Freezing one spin at a time: a lower bound for a C₁₂H₁₂ hydrocarbon with one pentagon in the Hubbard model

The molecule is C₁₂H₁₂, with the SMILES C=CC(C=C)=C1C(=C)C=CC1=C. Its 12 carbons, numbered in that order, have one π orbital each, and the 12 bonds are 1–2–3–4–5, 6–7–8, 9–10–11–12, 3–6, 6–11 and 7–9. The Hamiltonian is H = −Σ tᵢⱼhᵢⱼ + U Σ nᵢ↑nᵢ↓, where hᵢⱼ = Σσ (c†ᵢσ cⱼσ + h.c.) hops along a bond. The hopping tᵢⱼ is 0.9 on 2–3, 3–4, 6–7, 6–11, 7–9 and 10–11, and 1.1 on the other bonds, with U = 3.

We bound E₀, the lowest energy of this finite lattice model with 12 π electrons, from below using only 12×12 matrices.

Bounds are rounded outwards (lower ones down, upper ones up), unless marked “about”. Gaps and percentages come from the printed numbers.

The Hückel levels are −2.311, −1.728, −1.283, −1.100, −0.865, −0.373, 0.449, 0.573, 1.100, 1.543, 1.810 and 2.185, so 12 free electrons close a shell below a gap of 0.822. Minimizing the one-body part and the interaction separately gives about −15.32. From above, the best determinant found, which breaks spin symmetry with |n↑ − n↓| up to 0.75, gives −6.920 and a Lanczos vector of spin 0 over 853,776 determinants gives E₀ ≤ −8.552, a correlation energy of 1.632.

Every multiplet has a state with six electrons of each spin. Write H = H↑ + H↓, where H↑ has the up spins' one-body terms and half of the interaction. The down electrons don't move in H↑ (a Falicov–Kimball model), so its minimum is found by freezing them on six atoms, raising those by 1.5, and filling the lowest six levels. H↓ has the same minimum. There are 924 patterns, in 308 symmetry classes, and all were bounded in interval arithmetic in 0.03 s. These are the lowest eight and the highest two. A bond is cut if just one of its ends holds a frozen electron.

frozen on | equivalent patterns | bonds cut | moving electrons there | energy ≥
{1, 3, 5, 8, 9, 11} | 2 | 11 | 1.37 | −4.5563
{2, 4, 6, 8, 9, 12} | 2 | 11 | 1.38 | −4.5540
{2, 4, 6, 8, 9, 11} | 2 | 11 | 1.37 | −4.5237
{1, 3, 5, 7, 9, 11} | 2 | 11 | 1.38 | −4.5216
{1, 3, 4, 8, 9, 11} | 4 | 10 | 1.43 | −4.4763
{1, 4, 6, 8, 9, 12} | 4 | 10 | 1.43 | −4.4596
{1, 4, 6, 8, 9, 11} | 4 | 10 | 1.43 | −4.4511
{1, 3, 4, 7, 9, 11} | 4 | 10 | 1.44 | −4.4294
{1, 2, 3, 6, 9, 10} | 2 | 5 | 2.50 | −3.4755
{1, 2, 3, 4, 5, 6} | 1 | 2 | 2.60 | −3.4166

With {1, 3, 5, 8, 9, 11} frozen, the filled levels are −1.807, −1.124, −0.772, −0.581, −0.411 and 0.139, and the next is 1.635. No pattern cuts more than its 11 bonds. Before rounding, the filled levels add up to the table's first energy, so E₀ ≥ 2×(−4.5563) = −9.1126. That closes 92% of the distance from −15.32 to the upper bound and leaves 34% of the correlation energy.

Nothing yet makes the frozen and the moving electrons share one density, as the two spins do at Sᶻ = 0 in any multiplet. Adding Σ wᵢ(nᵢ↑ − nᵢ↓) to H↑ and subtracting it from H↓ leaves H unchanged, and keeps the halves mirror images. A moving electron now pays wᵢ and a frozen one −wᵢ. The table gives mean densities per spin and atom for the pattern above, each rounded on its own, and tuned values of w, with w₁ = 0.

equivalent atoms | frozen | moving | trial state | w
1, 5 | 1 | 0.19 | 0.50 | 0
2, 4 | 0 | 0.75 | 0.50 | −0.01
3 | 1 | 0.26 | 0.50 | −0.01
6 | 0 | 0.77 | 0.50 | 0.02
7, 11 | 1/2 | 0.51 | 0.50 | 0.09
8, 12 | 1/2 | 0.52 | 0.50 | 0.07
9, 10 | 1/2 | 0.51 | 0.50 | 0.18

lowest patterns now | bonds cut | filled levels' sum ≥ | Σw over the pattern | energy ≥
{1, 3, 5, 8, 9, 11} | 11 | −4.2113 | 0.33 | −4.5413
{1, 3, 5, 7, 9, 11} | 11 | −4.1895 | 0.35 | −4.5395
{2, 4, 6, 8, 9, 12} | 11 | −4.2170 | 0.32 | −4.5370
{2, 4, 6, 8, 9, 11} | 11 | −4.1965 | 0.34 | −4.5365
{1, 4, 6, 8, 9, 11} | 10 | −4.1263 | 0.35 | −4.4763
{1, 4, 6, 8, 9, 12} | 10 | −4.1261 | 0.33 | −4.4561

So E₀ ≥ 2×(−4.5413) = −9.0826, and the gap shrinks by 5%, to 33% of the correlation energy. For other U and electron numbers N the same steps give:

U | N | a lowest pattern at w = 0 | bonds cut | E₀ ≥ | with tuned w | E₀ ≤ (determinant)
−4 | 12 | {2, 4, 6, 8, 9, 11} | 11 | −31.890 | −31.860 | −29.418
0.5 | 12 | {2, 4, 6, 8, 9, 12} | 11 | −13.917 | −13.916 | −13.819
2 | 12 | {2, 4, 6, 8, 9, 12} | 11 | −10.673 | −10.647 | −9.327
4 | 12 | {1, 3, 5, 8, 9, 11} | 11 | −7.890 | −7.863 | −5.396
8 | 12 | {1, 3, 5, 8, 9, 11} | 11 | −4.952 | −4.945 | −2.796
16 | 12 | {1, 3, 5, 8, 9, 11} | 11 | −2.719 | −2.718 | −1.409
3 | 10 | {1, 3, 5, 8, 12} | 7 | −11.058 | −10.319 | −8.419
3 | 14 | {1, 2, 3, 4, 5, 7, 11} | 7 | −4.754 | −4.375 | −2.676